Width of the first band of the optical superlattice −0.8 cos 2x + 0.6 cos 6x + cos 8x

An atom on the infinite line has H = −d²/dx² + V with V = −0.8 cos 2x + 0.6 cos 6x + cos 8x, of period π, in recoil units. Bound the width of band 1, counting the lowest as 1.

Bounds are rounded outwards (lower ones down, upper ones up). Percentages, and bounds on the width for this V, come from the printed numbers.

V is even, so by Floquet theory gap n lies between the levels aₙ and bₙ that grow out of cos nx and sin nx. Band 1 runs from a₀ to min(a₁, b₁), and bounding all three as below shows that these are a₀ and a₁. Subdividing the period proves V ≥ v = −2.01, against −2.4 from the amplitudes alone.

a₀ is the lowest level among 1, cos 2x, cos 4x, …, where
V × 1 = −0.8 cos 2x + 0.6 cos 6x + cos 8x
V cos 2x = −0.4 − 0.1 cos 4x + 0.5 cos 6x + 0.3 cos 8x + 0.5 cos 10x
V cos 4x = −0.1 cos 2x + 0.5 cos 4x − 0.4 cos 6x + 0.3 cos 10x + 0.5 cos 12x
Twice the mean of f(H − E)g, for f and g up to cos 4x, is the matrix

  [−2E, −0.8, 0]
  [−0.8, 4 − E, −0.1]
  [0, −0.1, 16.5 − E]

At E = −0.078 its pivots in Gaussian elimination (exact in sign) are 0.156, −0.0246 and 17.0. As one is negative, min–max gives a₀ < −0.078. On the omitted waves H − E ≥ q² + v − E, where q ≥ 6 is the wave number. So the Schur complement is at least the matrix minus Σ uuᵀ/(q² + v − E), with u each wave's column of couplings. For the lower bound take E = −0.095:

omitted | u | denominator
cos 6x | (0.6, 0.5, −0.4) | 36 − 2.01 + 0.095 = 34.085
cos 8x | (1, 0.3, 0) | 64 − 2.01 + 0.095 = 62.085
cos 10x | (0, 0.5, 0.3) | 100 − 2.01 + 0.095 = 98.085
cos 12x | (0, 0, 0.5) | 144 − 2.01 + 0.095 = 142.085

The entries that change are
(1, 1): 0.19 − 0.36/34.085 − 1/62.085 ≈ 0.16333
(1, 2): −0.8 − 0.3/34.085 − 0.3/62.085 ≈ −0.81363
(1, 3): 0 + 0.24/34.085 ≈ 0.00704
(2, 2): 4.095 − 0.25/34.085 − 0.09/62.085 − 0.25/98.085 ≈ 4.08367
(2, 3): −0.1 + 0.2/34.085 − 0.15/98.085 ≈ −0.09566
(3, 3): 16.595 − 0.16/34.085 − 0.09/98.085 − 0.25/142.085 ≈ 16.58763

The pivots become 0.163, 0.0306 and 16.5. As none is negative, a₀ ≥ −0.095.

a₁ is the lowest level among cos x, cos 3x, cos 5x, …, where
V cos x = −0.4 cos x − 0.4 cos 3x + 0.3 cos 5x + 0.8 cos 7x + 0.5 cos 9x
V cos 3x = −0.4 cos x + 0.3 cos 3x + 0.1 cos 5x + 0.3 cos 9x + 0.5 cos 11x
V cos 5x = 0.3 cos x + 0.1 cos 3x − 0.4 cos 7x + 0.3 cos 11x + 0.5 cos 13x
Up to cos 5x the matrix is

  [0.6 − E, −0.4, 0.3]
  [−0.4, 9.3 − E, 0.1]
  [0.3, 0.1, 25 − E]

At E = 0.578 its pivots are 0.0220, 1.45 and −0.958. As one is negative, a₁ < 0.578. For the lower bound take E = 0.56:

omitted | u | denominator
cos 7x | (0.8, 0, −0.4) | 49 − 2.01 − 0.56 = 46.43
cos 9x | (0.5, 0.3, 0) | 81 − 2.01 − 0.56 = 78.43
cos 11x | (0, 0.5, 0.3) | 121 − 2.01 − 0.56 = 118.43
cos 13x | (0, 0, 0.5) | 169 − 2.01 − 0.56 = 166.43

The entries that change are
(1, 1): 0.04 − 0.64/46.43 − 0.25/78.43 ≈ 0.0230283
(1, 2): −0.4 − 0.15/78.43 ≈ −0.4019125
(1, 3): 0.3 + 0.32/46.43 ≈ 0.3068921
(2, 2): 8.74 − 0.09/78.43 − 0.25/118.43 ≈ 8.7367415
(2, 3): 0.1 − 0.15/118.43 ≈ 0.0987334
(3, 3): 24.44 − 0.16/46.43 − 0.09/118.43 − 0.25/166.43 ≈ 24.4342919

The pivots become 0.0230, 1.72 and 3.07. As none is negative, a₁ ≥ 0.56.

So 0.638 ≤ a₁ − a₀ ≤ 0.673. With other numbers of waves in each sector:

waves | a₀ | a₁ | uncertainty/width | time
1 | [−0.17, 0.01] | [0.554, 0.601] | 35% | 2 ms
2 | [−0.095, −0.078] | [0.560, 0.582] | 6.0% | 2 ms
3 | [−0.095, −0.078] | [0.560, 0.578] | 5.3% | 2 ms
4 | [−0.0942, −0.0850] | [0.5610, 0.5646] | 2.0% | 2 ms
5 | [−0.093871, −0.093812] | [0.5611424, 0.5611478] | 0.0098% | 3 ms
6 | [−0.09386887, −0.09386807] | [0.5611425, 0.5611438] | 0.00032% | 2 ms

The width therefore lies in [0.65501057, 0.65501267], about 66% of the free value 1 − 0.

A band's Wannier function is centred on x = 0 if its two edges have the same parity, and on π/2 otherwise (Kohn, Zak). Certified with up to 24 waves, and rounded outwards:

band | bottom | top | centre
1 | a₀ ≥ −0.10 | a₁ ≤ 0.57 | 0
2 | b₁ ≥ 1.36 | b₂ ≤ 3.95 | 0
3 | a₂ ≥ 4.06 | b₃ ≤ 8.68 | π/2

Changing one amplitude:

amplitude of cos 8x | width of band 1
−1 | [0.663, 0.664]
0 | [0.659, 0.660]
0.5 | [0.657, 0.658]
1 | [0.655, 0.656]
2 | [0.649, 0.650]
3 | [0.642, 0.643]